Weighted clusters for the spin-1/2 Heisenberg model on a bond-depleted face-centred cubic lattice, J = (0.8, 1)

Spins 1/2 sit on an infinite face-centred cubic lattice with 1/6 of its bonds removed. Its 3D cell has two sites (A, B), and B(−1,0,0) is B shifted by (−1,0,0) cells. Each cell's ten bonds form two symmetry classes:
class 1, J₁ = 0.8: A–B, A–B(−1,0,0), A–B(0,1,0), A–B(0,0,1), A–B(−1,1,0), A–B(−1,0,1), A–B(0,1,1), A–B(−1,1,1) (making a connected net)
class 2, J₂ = 1: A–A(1,0,0), A–A(0,1,0) (making sheets)
H = Σ J Sᵢ·Sⱼ counts each bond once, with ħ = 1. Bound the ground-state energy per site, e.

Bounds are rounded outwards (lower ones down, upper ones up), and a tiny safety margin can shift even round values. Gaps and percentages come from the printed numbers.

Let c₁, c₂ be the means of ⟨S·S⟩ over each class. Then e = 3.2 c₁ + c₂. Adding angular momenta shows 8c₁ ≥ −5/2 on an eight-arm star and 6c₁ + 2c₂ ≥ −2 on a square pyramid (A, B, B(0,0,1), A(1,0,0), A(0,−1,0)). Multiplying by 0.025 and 0.5 and summing gives e ≥ −1.0625.

Any state bounds e from above. These repeat a unit along the given cell vectors, perhaps with commuting or disjoint gates on top, so that interval arithmetic can evaluate them on the infinite lattice.
optimized unit | repeated by | e ≤
four unentangled spins | (1,1,0) (1,0,−1) (1,−1,0) | −0.57 + 10⁻⁶
four spins with 20 commuting gates exp(−iθSᶻSᶻ), one a bond, in local axes | (1,1,0) (1,0,−1) (1,−1,0) | −0.6835
one 16-site and one 8-site cluster | (2,1,−1) (2,−1,1) (1,2,1) | −0.6277
one 16-site cluster joined by four 4-site gates | (2,−2,0) (1,1,1) (1,1,−1) | −0.6584

For Anderson's cluster bound, spread one cell's total couplings, 6.4 for c₁ and 2 for c₂, over the matching terms in a cluster, to make an operator W. Averaged over its symmetry copies, ⟨W⟩ = 2e in the ground state, so e ≥ λ/2 for its lowest eigenvalue λ. The weights can be tuned, and other terms added with weights that cancel over equivalent places, since neither changes that average. These are six of 50 clusters tried with tuned weights, each the best trade-off of bound and simplicity in its size range, except V, picked as a weaker contrast:
I, B with four of its eight neighbours: B, A(0,0,−1), A(1,0,−1), A(0,−1,−1), A(1,−1,−1)
II, a class-1 square with four of its 22 neighbours: A, B, A(0,0,−1), B(−1,1,0), A(−1,0,0), A(0,1,0), A(−1,0,−1), A(0,1,−1)
III, B with its eight neighbours and two further sites: B, A, A(1,0,0), A(0,−1,0), A(0,0,−1), A(1,−1,0), A(1,0,−1), A(0,−1,−1), A(1,−1,−1), B(0,0,1), B(0,0,−1)
IV, A with its twelve neighbours: A, A(1,0,0), A(−1,0,0), A(0,1,0), A(0,−1,0), B, B(−1,0,0), B(0,1,0), B(0,0,1), B(−1,1,0), B(−1,0,1), B(0,1,1), B(−1,1,1)
V, B with its eight neighbours and four further sites: B, A, A(1,0,0), A(0,−1,0), A(0,0,−1), A(1,−1,0), A(1,0,−1), A(0,−1,−1), A(1,−1,−1), B(1,0,0), B(−1,0,0), B(0,1,0), B(0,−1,0)
VI, A with its twelve neighbours and two further sites: A, B, B(−1,0,0), B(0,1,0), B(0,0,1), B(−1,1,0), B(−1,0,1), B(0,1,1), B(−1,1,1), A(0,0,1), A(0,0,−1), A(1,0,0), A(−1,0,0), A(0,1,0), A(0,−1,0)

The table has certified lower bounds on e, with the number of free weights in brackets. The gap is from a row's best bound to the best trial state's energy, relative to that energy's magnitude, 0.6835.
cluster | sites | bonds by class | equal weights | tuned weights | added pair terms | added four-site terms | gap | seconds
I | 5 | 4+4 | −1.0501 | none free | none free | none free | 54% | <0.1
II | 8 | 8+4 | −1.1722 | −0.9120 (2) | −0.9119 (3) | −0.8864 (6) | 30% | 0.2
III | 11 | 16+8 | −0.9264 | −0.8501 (1) | none free | −0.8501 (3) | 24% | 0.3
IV | 13 | 24+4 | −0.8871 | −0.8047 (1) | none free | −0.8026 (4) | 17% | 1
V | 13 | 24+8 | −0.9074 | −0.8429 (1) | none free | −0.8412 (4) | 23% | 0.9
VI | 15 | 32+4 | −1.0258 | −0.8047 (2) | none free | not run | 18% | 4
On IV, tuned weights close 40% of the gap from −0.8871, added pair terms none and added four-site terms 1.0%. The 13 sites of IV beat the 15 of VI by 0.0021.

Number the sites of IV from 1 to 13. Each row's terms share its weight evenly.
for | terms | equal weight | mean in a ground state of that W | tuned weight
c₁ | 1–6, 1–7, 1–8, 1–9, 1–10, 1–11, 1–12, 1–13 | 32/15 | 0.027 | 4.2
c₁ | 2–6, 2–8, 2–9, 2–12, 3–7, 3–10, 3–11, 3–13, 4–8, 4–10, 4–12, 4–13, 5–6, 5–7, 5–9, 5–11 | 64/15 | −0.290 | 2.2
c₂ | 1–2, 1–3, 1–4, 1–5 | 2 | −0.297 | 2
Equal weights let c₁ be −0.290 on 2–6 but 0.027 on the equivalent 1–6. Tuning gives these two terms the weights 0.14 and 0.53, and both means become −0.274 in a mixture of the tuned W's lowest states. For total Sᶻ = 1/2, 3/2, 5/2, 7/2, 9/2, W's lowest levels are −1.6100, −1.6100, −1.6092, −1.5453, −1.4179, and no other sector goes below the least of them. With these rounded weights, interval Cholesky factorization proves W ≥ −1.6101, so e ≥ −0.8051. The table's −0.8047 comes from a separate certificate, with the weights tuned to seven decimals.

The best lower bound is the table's entry for IV with added four-site terms, whose certificate isn't printed. So −0.8026 ≤ e ≤ −0.6835, which is 0.1135 to 0.2326 below the unentangled state's −0.57. Diagonalizing 20 sites with periods (2,−1,0) (1,2,0) (0,0,2) gives an uncertified −0.7448.
uncertified mean | optimum of cluster IV | best trial state | difference × coefficient in e
c₁ | −0.2799 | −0.2491 | 0.0986
c₂ | 0.0932 | 0.1136 | 0.0204
The last column adds up to 0.1190, which differs from cluster IV's gap of 0.1191 owing to rounding.

Retuning cluster IV, without added terms, at other values of J₁ gives these bounds, beside its uncertified means:
J₁ | e ≥ | c₁ | c₂
0.2 | −0.3970 | −0.06 | −0.35
0.4 | −0.4731 | −0.12 | −0.28
0.6 | −0.6061 | −0.22 | −0.08
1 | −1.0366 | −0.30 | 0.16
1.2 | −1.2781 | −0.30 | 0.18
1.6 | −1.7694 | −0.31 | 0.21
Used as a trial state at another J₁, the original ground state has energy e + (4c₁)(J₁ − 0.8), which can't be below that row's bound. Since e ≤ −0.6835, J₁ = 1.6 gives c₁ ≥ (−1.7694 + 0.6835)/3.2 ≥ −0.340 and J₁ = 0.4 gives c₁ ≤ (−0.4731 + 0.6835)/(−1.6) ≤ −0.131.